Borromean windows of AAAAB and its parts, in soft-core wells

Particles move in the three-dimensional continuum at zero total momentum, with H = Σkᵢpᵢ² + gΣxᵢⱼ v(rᵢⱼ), p = −i∇ and v(r) = exp(−(r/0.5)²) − exp(−r²). Here k = ħ²/2m is 1 for A and 1/10 for B, and x is 0.91 for AA and 1 for AB. Like particles are bosons. For AAA, AAB, AAAA, AAAB and AAAAB, numbered as written, bound the critical g above which H has negative spectrum. Which can be bound while none of their parts is?

Bounds are rounded outwards (lower ones down, upper ones up), which can only narrow a proved window. The table's ratios come from the printed bounds, and are also rounded outwards.

Counting nodes at zero energy shows that p² + gv first binds at g₀ ∈ [3.3324, 3.3325]. So a pair binds at g₀(kᵢ + kⱼ)/x, which is in [7.323, 7.325] for AA and [3.665, 3.666] for AB.
If the kinetic energy T is at least Σaᵢⱼpᵢⱼ², with each pᵢⱼ conjugate to rᵢⱼ, then H ≥ 0 for g ≤ g₀ min(a/x). The naive shares (kᵢ + kⱼ)/(number of bodies − 1) drop each pair's overall motion, and Hall and Post's (kᵢ + kⱼ)(mᵢ + mⱼ)/Σm do not. Better still, take a simplex with squared edges Dᵢⱼ, put (Dⱼₗ − Dᵢₗ)/2Dᵢⱼ of each spectator's pₗ into pᵢⱼ, match T whenever pᵢ = −pⱼ and the rest vanish, and tune D until a is nearly proportional to x. Shares and their equations are exact rationals, used unrounded, and decimals of a/x are rounded down. In the other direction, a trial state has negative energy above g = ⟨T⟩/⟨−Σxv⟩.

AAA. For AA, the naive a/x = 1.098 gives 3.658, and Hall and Post's 1.465 gives 4.881. A Gaussian with ⟨r²⟩ ≈ 3.67 has ⟨T⟩ ≤ 2.450 and ⟨Σxv⟩ ≤ −0.3491, so its energy is negative from g = 7.019.

AAB. For AA and AB, the naive a/x = (1.098, 11/20) gives 1.832, and Hall and Post's (0.3663, 1.008) gives only 1.220. Edges D₁₂ = 48 and D₁₃ = 29 give p₁₂ = (p₁ − p₂)/2 and p₁₃ = (p₁ − p₃)/2 − (19/58)p₂. Matching needs
a₁₂ + 1.3698 a₁₃ ≈ 2
(1/4) a₁₂ + 1.0297 a₁₃ ≈ 1.1
so T ≈ 0.8042 p₁₂² + 0.8730 (p₁₃² + p₂₃²). Now a/x ≥ (0.8836, 0.8730), and nothing binds up to 2.909. A Gaussian with ⟨r²⟩ ≈ (5.43, 3.35) has ⟨T⟩ ≤ 1.508 and ⟨Σxv⟩ ≤ −0.3572, so its energy is negative from g = 4.222.

AAAA. For AA, the naive a/x = 0.7326 gives 2.441, and Hall and Post's 1.098 gives 3.658. A Gaussian with ⟨r²⟩ ≈ 3.67 has ⟨T⟩ ≤ 3.674 and ⟨Σxv⟩ ≤ −0.6982, so its energy is negative from g = 5.263.

AAAB. For AA and AB, the naive a/x = (0.7326, 11/30) gives 1.221, and Hall and Post's (0.3381, 0.9307) gives only 1.126. Edges D₁₂ = 88 and D₁₄ = 53 give p₁₂ = (p₁ − p₂)/2 and p₁₄ = (p₁ − p₄)/2 − (35/106)(p₂ + p₃). Matching needs
(3/2) a₁₂ + 1.3784 a₁₄ ≈ 2
(1/2) a₁₂ + 1.0577 a₁₄ ≈ 1.1
so T ≈ 0.6676 (p₁₂² + p₁₃² + p₂₃²) + 0.7244 (p₁₄² + p₂₄² + p₃₄²). Now a/x ≥ (0.7336, 0.7243), and nothing binds up to 2.413. A Gaussian with ⟨r²⟩ ≈ (5.09, 3.14) has ⟨T⟩ ≤ 2.446 and ⟨Σxv⟩ ≤ −0.6948, so its energy is negative from g = 3.521.

AAAAB. For AA and AB, the naive a/x = (0.5494, 11/40) gives 0.916, and Hall and Post's (0.3139, 0.8642) gives 1.046. Edges D₁₂ = 15 and D₁₅ = 9 give p₁₂ = (p₁ − p₂)/2 and p₁₅ = (p₁ − p₅)/2 − (1/3)(p₂ + p₃ + p₄). Matching needs
2 a₁₂ + (25/18) a₁₅ = 2
(3/4) a₁₂ + (13/12) a₁₅ = 11/10
so T = (46/81) (p₁₂² + p₁₃² + p₁₄² + p₂₃² + p₂₄² + p₃₄²) + (28/45) (p₁₅² + p₂₅² + p₃₅² + p₄₅²). Now a/x ≥ (0.6240, 28/45), and nothing binds up to 2.073. A Gaussian with ⟨r²⟩ ≈ (4.86, 2.99) has ⟨T⟩ ≤ 3.452 and ⟨Σxv⟩ ≤ −1.144, so its energy is negative from g = 3.018.

Sums of correlated Gaussians (their number and time in brackets) give upper bounds. The last column is the critical g relative to the g at which one of the cluster's pairs first binds, so it is at most 1.
cluster | critical g ≥ | ≤, small basis | ≤, large basis | ratio
AAA | 4.881 | 5.814 (8, 0.2 s) | 5.806 (32, 2.4 s) | [0.666, 0.793]
AAB | 2.909 | 3.428 (8, 0.1 s) | 3.405 (32, 1 s) | [0.793, 0.930]
AAAA | 3.658 | 4.619 (6, 0.6 s) | 4.609 (28, 13 s) | [0.499, 0.630]
AAAB | 2.413 | 3.036 (6, 0.2 s) | 3.016 (28, 2.6 s) | [0.658, 0.823]
AAAAB | 2.073 | 2.678 (6, 1.1 s) | 2.667 (28, 37 s) | [0.565, 0.728]
AAA is bound with no bound part for 5.806 < g ≤ 7.323. AAB is bound with no bound part for 3.405 < g ≤ 3.665. AAAA is bound with no bound part for 4.609 < g ≤ 4.881. AAAB has negative spectrum before any pair does, but AAB is only excluded up to 2.909, so which of them binds first is undecided. AAAAB has negative spectrum before any pair does, but AAAB is only excluded up to 2.413, so which of them binds first is undecided.